A stack of four layers of electrons and holes

Fermions with the Coulomb interaction fill parallel planes, each with density 1/(πr_s²) and a neutralizing background in that plane, with no tunnelling. In Hartree units, we bound the ground-state energy per particle, ε, for d = 1.5, 4 and 10.

Layer | Height z | Charge | r_s | Flavours | Principal masses
1 | 0 | −1 | 3 | 1 | 1, 4
2 | d | −1 | 8 | 4 | 2, 18
3 | 3d | 1 | 6 | 2 | 1, 2
4 | 4d | −1 | 3 | 4 | 1

Bounds on ε are rounded outwards (lower ones down, upper ones up). Gaps and the trial's gain come from the printed numbers.

A layer with ν flavours has kinetic energy at least t = 1/(ν m r_s²), and its Fermi sea has the exchange energy −8/(3π√ν r_s), with m the masses' geometric mean and exchange reduced by the ellipse. From above, each layer is independently a sea, a polarized sea or a crystal (a polarized determinant of Gaussians on a triangular lattice). Let x be its share of the particles.

Layer | Share x | t | Exchange | Best state | Kinetic | Potential
1 | 64/153 | 0.05556 | −0.275 | sea | 0.0556 | −0.2747
2 | 9/153 | 0.000651 | −0.0493 | crystal | 0.0120 | −0.1285
3 | 16/153 | 0.00982 | −0.0993 | crystal | 0.0299 | −0.1572
4 | 64/153 | 0.02778 | −0.141 | polarized | 0.1111 | −0.2829
So Σxt = 0.0359 and ε ≤ −0.183.

From below (Onsager, Lieb–Narnhofer), smear each charge of layer i, and its background, over a ball of radius Rᵢ, and let zᵢⱼ be the layers' distances. By Newton's theorem that can only lower repulsion, and leaves attraction alone if Rᵢ + Rⱼ ≤ zᵢⱼ. The smeared energy is positive, once the self-energies 3x/(5R) are added. A sheet's potential is −2πn|z|, so unsmearing the backgrounds costs xᵢ⟨|zᵢⱼ + h − h′| − zᵢⱼ⟩/r_s,j² for each ordered pair of layers, h and h′ being heights in their balls. Within a layer that's 18xR/(35r_s²). For hollow shells 3/5 and 18/35 become 1/2 and 2/3.

d = 1.5 | 1 | 2 | 3 | 4
R | 3.08 | 2.49 | 0.51 | 0.99
R/r_s | 1.0 | 0.31 | 0.085 | 0.33
self-energy | 0.0815 | 0.0142 | 0.1230 | 0.2535
own background | 0.0736 | 0.0012 | 0.0008 | 0.0237
Opposite charges about touch for 2–3 (2.49 + 0.51 ≤ 3) and 3–4 (0.51 + 0.99 ≤ 1.5). The overlap 1–2 (3.08 + 2.49 > 1.5) costs 0.0052. So ε ≥ 0.0359 − 0.4722 − 0.0993 − 0.0052, which certifies −0.541.

d = 4 | 1 | 2 | 3 | 4
R | 3.18 | 4.77 | 1.65 | 2.35
R/r_s | 1.1 | 0.60 | 0.28 | 0.78
self-energy | 0.0789 | 0.0074 | 0.0380 | 0.1068
own background | 0.0760 | 0.0023 | 0.0025 | 0.0562
Opposite charges about touch for 3–4 (1.65 + 2.35 ≤ 4). The overlap 1–2 (3.18 + 4.77 > 4) costs 0.0014. So ε ≥ 0.0359 − 0.2311 − 0.1370 − 0.0014, which certifies −0.334.

d = 10 | 1 | 2 | 3 | 4
R | 3.2 | 8.5 | 6.5 | 3.2
R/r_s | 1.1 | 1.1 | 1.1 | 1.1
self-energy | 0.0784 | 0.0042 | 0.0097 | 0.0784
own background | 0.0765 | 0.0040 | 0.0097 | 0.0765
Opposite charges about touch for 3–4 (6.5 + 3.2 ≤ 10). The overlap 1–2 costs less than 0.0001. So ε ≥ 0.0359 − 0.1707 − 0.1667 − 0.0001, which certifies −0.302.

ε ≥ | d = 1.5 | d = 4 | d = 10
equal shells | −0.680 (R = 0.75) | −0.344 (R = 2) | −0.324 (R = 2.8)
unequal shells | −0.492 | −0.333 | −0.315
unequal balls | −0.541 | −0.334 | −0.302
best gap/0.219, the trial's gain over Σxt | 141% | 68% | 54%